Exactly solvable pieces for the mixed-spin (1/2, 1) Heisenberg model on a bond-depleted face-centred cubic lattice, J = (1, 1, 1)

Spins 1/2 (A sites) and 1 (B sites) sit on an infinite face-centred cubic lattice with 1/6 of its bonds removed. Its 3D cell has three sites (A1, A2, B), and A2(−1,0,0) is A2 shifted by (−1,0,0) cells. Each cell's 15 bonds form three symmetry classes:
class 1, J₁ = 1: A1–A2, A1–A2(−1,0,0), A1–A2(−1,1,0) (making sheets)
class 2, J₂ = 1: A1–B(0,0,−1), A1–B(−1,0,−1), A1–B(0,−1,−1), A2–B, A2–B(0,−1,0), A2–B(1,−1,0) (making sheets)
class 3, J₃ = 1: A1–A1(1,0,0), A1–A1(0,1,0), A1–A1(1,−1,0), A2–A2(1,0,0), A2–A2(0,1,0), A2–A2(1,−1,0) (making sheets)
H = Σ J Sᵢ·Sⱼ counts each bond once, with ħ = 1. Bound the ground-state energy per site, e.

Decimal bounds are rounded outwards (lower ones down, upper ones up). Gaps and percentages come from the printed numbers.

Let cₖ be the mean of ⟨S·S⟩ over class k. The classes have 1, 2 and 2 bonds per site, so e = c₁ + 2c₂ + 2c₃. An operator inequality on a small piece, averaged over its symmetry copies, constrains c₁, c₂ and c₃ in any state. Minimizing e under such constraints gives a lower bound. A piece's sites are numbered as listed, and a sum of spins shares its letter with its quantum number.

Single bonds allow −3/4 ≤ c₁, c₃ ≤ 1/4 for spins 1/2 and 1/2 and −1 ≤ c₂ ≤ 1/2 for spins 1/2 and 1, so e ≥ −17/4, with the optimum c = (−3/4, −1, −3/4).

Stars.
(a) On the six-arm star {A1, A2, A2(−1,0,0), A2(−1,1,0), B(0,0,−1), B(−1,0,−1), B(0,−1,−1)}, K = S₂+…+S₇ and T = S₁+K give S₁·K = (1/2)T(T+1) − (1/2)K(K+1) − 3/8, with minimum −11/4 at (K, T) = (9/2, 4) (next −9/4 at (7/2, 3), then −7/4 at (5/2, 2)). Its bonds 1–2, 1–3, 1–4 (class 1) and 1–5, 1–6, 1–7 (class 2) give 3c₁ + 3c₂ ≥ −11/4, which the last optimum's −21/4 violates.
(b) On the nine-arm star {A1, A1(1,0,0), A1(−1,0,0), A1(0,1,0), A1(0,−1,0), A1(1,−1,0), A1(−1,1,0), B(0,0,−1), B(−1,0,−1), B(0,−1,−1)}, K = S₂+…+S₁₀ and T = S₁+K give S₁·K = (1/2)T(T+1) − (1/2)K(K+1) − 3/8, with minimum −7/2 at (K, T) = (6, 11/2) (next −3 at (5, 9/2), then −5/2 at (4, 7/2)). Its bonds 1–8, 1–9, 1–10 (class 2) and 1–2, 1–3, 1–4, 1–5, 1–6, 1–7 (class 3) give 3c₂ + 6c₃ ≥ −7/2, which the last optimum's −15/2 violates.
By (a) and (b), e = (1/3)(3c₁ + 3c₂) + (1/3)(3c₂ + 6c₃) ≥ −11/12 − 7/6 = −25/12, now at c = (−1/4, −2/3, −1/4).

Simplices.
(c) On the triangle {A1, A2, A1(1,0,0)}, T = S₁+S₂+S₃ gives S₁·S₂ + S₁·S₃ + S₂·S₃ = (1/2)T(T+1) − 9/8, with minimum −3/4 at T = 1/2 (next 3/4 at 3/2). Its bonds 1–2, 2–3 (class 1) and 1–3 (class 3) give 2c₁ + c₃ ≥ −3/4, which the last optimum's −3/4 just meets.
(d) On the tetrahedron {A1, A1(1,0,0), A1(0,1,0), B(0,0,−1)}, T = S₁+S₂+S₃+S₄ gives S₁·S₂ + S₁·S₃ + S₁·S₄ + S₂·S₃ + S₂·S₄ + S₃·S₄ = (1/2)T(T+1) − 17/8, with minimum −7/4 at T = 1/2 (next −1/4 at 3/2, then 9/4 at 5/2). Its bonds 1–4, 2–4, 3–4 (class 2) and 1–2, 1–3, 2–3 (class 3) give 3c₂ + 3c₃ ≥ −7/4, which the last optimum's −11/4 violates.
By (a), (c) and (d), e = (1/9)(3c₁ + 3c₂) + (1/3)(2c₁ + c₃) + (5/9)(3c₂ + 3c₃) ≥ −11/36 − 1/4 − 35/36 = −55/36, now at c = (−13/36, −5/9, −1/36).

Complete multipartite pieces gain nothing, as c = (−13/36, −5/9, −1/36) still satisfies all 10 inequalities kept for these pieces, which aren't listed here.

Pieces with weighted inner bonds.
(e) On the 6-site piece {A1, A2, A1(1,0,0), A2(−1,0,0), A1(1,−1,0), A2(−1,1,0)}, K = S₁+S₂, L = S₃+S₄+S₅+S₆ and T = K+L give K·L + 3S₁·S₂ = (1/2)T(T+1) − (1/2)L(L+1) + K(K+1) − 9/4, with minimum −9/4 at (K, L, T) = (0, 0, 0), (0, 1, 1), (0, 2, 2) and (1, 2, 1) (next −5/4 at (1, 1, 0)). Its bonds 1–2, 1–4, 1–6, 2–3, 2–5 (class 1) and 1–3, 1–5, 2–4, 2–6 (class 3), counted with their weights, give 7c₁ + 4c₃ ≥ −9/4, which the last optimum's −95/36 violates.
(f) On the 6-site piece {A1, A1(1,0,0), A2, A1(1,−1,0), A1(0,1,0), B(0,0,−1)}, K = S₁+S₂, L = S₅+S₆, M = S₃+S₄+L and T = K+M give 6K·M + 4S₅·S₆ + 15S₁·S₂ = 3T(T+1) − 3M(M+1) + 2L(L+1) + (9/2)K(K+1) − 67/4, with minimum −61/4 at (K, L, M, T) = (0, 1/2, 1/2, 1/2), (0, 1/2, 3/2, 3/2), (1, 1/2, 3/2, 1/2) and (1, 3/2, 5/2, 3/2) (next −37/4). Its bonds 1–3, 2–3 (class 1), 1–6, 2–6, 5–6 (class 2) and 1–2, 1–4, 1–5, 2–4, 2–5 (class 3), counted with their weights, give 12c₁ + 16c₂ + 39c₃ ≥ −61/4, which the last optimum's −515/36 satisfies.
(g) On the 7-site piece {B, A2, A2(0,1,0), A2(−1,1,0), A1(0,0,1), A1(1,0,1), A1(0,1,1)}, K = S₂+S₃+S₄, L = S₅+S₆+S₇, M = K+L and T = S₁+M give 3S₁·M + 2(S₅·S₆ + S₅·S₇ + S₆·S₇) + 2(S₂·S₃ + S₂·S₄ + S₃·S₄) = (3/2)T(T+1) − (3/2)M(M+1) + L(L+1) + K(K+1) − 15/2, with minimum −9 at (K, L, M, T) = (1/2, 1/2, 1, 0), (1/2, 3/2, 2, 1) and (3/2, 3/2, 3, 2) (next −6), up to swapping like groups of sites. Its six class-2 and six class-3 bonds, counted with their weights, give 18c₂ + 12c₃ ≥ −9, which the last optimum's −31/3 violates.
By (e), (f) and (g), e = (61/451)(7c₁ + 4c₃) + (2/451)(12c₁ + 16c₂ + 39c₃) + (145/1353)(18c₂ + 12c₃) ≥ −549/1804 − 61/902 − 435/451 = −2411/1804, now at c = (−417/1804, −178/451, −285/1804).

Trial states give upper bounds.
Point the spins in a plane, with A1 at 0°, A2 at 135°, B at 330°, and turn them by 285°, 345° and 180° per cell along the three axes. Then c₁ = (1/12)cos 135° + (1/12)cos 150° + (1/12)cos 165°, c₂ = (1/6)cos 135° + (1/6)cos 150° + (1/6)cos 165° and c₃ = (1/12)cos 15° + (1/12)cos 60° + (1/12)cos 75°, so e ≤ −0.7704.
Put A2 down and A1 and B up, reversing with each step along the third axis. Then 3 of 3, 6 of 6 and 0 of 6 bonds are antiparallel, so c = (−1/4, −1/2, 1/4) and e ≤ −3/4 = −0.75.
On each antiparallel bond, with i up and j down, now apply exp(−2iθ SˣᵢSʸⱼ), and write s = sin θ, u = cos θ. These gates commute, and a partner of spin S shortens a site's mean spin by u^(2S). Summing 2S over a site's partners gives m = 9 (A1, A2) and 6 (B). With g = uᵐ⁻¹, a gated bond's ⟨S·S⟩ is multiplied by gᵢgⱼ + s(gᵢ + gⱼ), and any other's by u^(2S) for each partner that its ends don't share:
  c₁ = −(1/4)u¹⁶ − (1/2)su⁸
  c₂ = −(1/2)u¹³ − (1/2)su⁵ − (1/2)su⁸
  c₃ = (1/4)u¹²
At s = 0.19, c ≈ (−0.26830, −0.56238, 0.20051) and e ≤ −0.9920.

Each row keeps the pieces above it, except in the last column. Gaps run from the exact fractions above to the −0.9920 of the gated state, relative to its magnitude.
pieces added | inequalities kept for these pieces (the strongest for each left side) | e ≥ | gap | e ≥ from these and single bonds
single bonds | 6 | −4.2500 | 328% | −4.2500
stars | 22 | −2.0834 | 110% | −2.0834
simplices | 5 | −1.5278 | 54% | −1.6667
complete multipartite pieces | 10 | −1.5278 | 54% | −1.8500
pieces with weighted inner bonds | 187 | −1.3365 | 35% | −1.3365
The last column also rests on:
  2c₁ + 2c₂ ≥ −5/2, from equal weights on the square {A2, A2(−1,1,0), A1, B} (opposite corners first)
  3c₂ + 2c₃ ≥ −2, from equal weights on the braced square {A1, B(0,0,−1), A1(1,0,0), A1(0,1,0)}
  4c₁ + 4c₃ ≥ −2, from equal weights on the square pyramid {A1, A2, A1(0,1,0), A1(1,0,0), A2(−1,1,0)}
  for simplices, e = (1/2)(−c₃) + (1/2)(2c₁ + c₃) + (2/3)(3c₂ + 3c₃) ≥ −1/8 − 3/8 − 7/6 = −5/3
  for complete multipartite pieces, e = (1/10)(2c₁ + 2c₂) + (3/5)(3c₂ + 2c₃) + (1/5)(4c₁ + 4c₃) ≥ −1/4 − 6/5 − 2/5 = −37/20
Of the inequalities kept in all rows together, 214 aren't printed above, as no bound in the table needs them.

So −1.3365 ≤ e ≤ −0.9920. The gated state leaves slack 1.1739 in (e), 10.8522 in (f) and 1.2833 in (g). Multiplied by 61/451, 2/451 and 145/1353, that is 46%, 14% and 40% of the gap of 0.3445. With e ≤ −0.9920, single bonds and the lettered inequalities force −0.437 ≤ c₁ ≤ 0.175; −0.667 ≤ c₂ ≤ −0.127; c₃ ≥ −0.349.

Varying J₂ alone also uses:
  5c₁ + 6c₃ ≥ −9/4, from weights 1 (1–2, 1–3, 1–4, 1–5, 1–6, 2–3, 2–4, 2–5, 2–6, 3–4, 5–6) on the 6-site piece {A1, A2, A1(1,0,0), A1(1,−1,0), A2(−1,0,0), A2(−1,1,0)}
  15c₃ ≥ −13/4, from weights 2 (1–2, 1–3, 1–4, 1–5, 1–6, 1–7) and 1 (2–3, 4–5, 6–7) on the three-triangle windmill {A1, A1(1,0,0), A1(0,1,0), A1(−1,0,0), A1(−1,1,0), A1(0,−1,0), A1(1,−1,0)}
  9c₁ + 9c₂ + 3c₃ ≥ −15/2, from weights 3 (1–2, 1–3, 1–4, 1–5, 1–6, 1–7) and 1 (5–6, 5–7, 6–7) on the 7-site piece {A1, B(0,0,−1), B(−1,0,−1), B(0,−1,−1), A2, A2(−1,0,0), A2(−1,1,0)}
The bound is then a broken line:
J₂ | optimal c | e ≥
0 to 32/123 | (−19/100, −113/400, −13/60) | −187/300 − (113/200)J₂
32/123 to 16/45 | (−9/44, −53/176, −9/44) | −27/44 − (53/88)J₂
16/45 to 15/14 | (−417/1804, −178/451, −285/1804) | −987/1804 − (356/451)J₂
15/14 to 7/4 | (−25/76, −29/57, 1/76) | −23/76 − (58/57)J₂
7/4 to 2 | (−1/4, −2/3, 1/4) | 1/4 − (4/3)J₂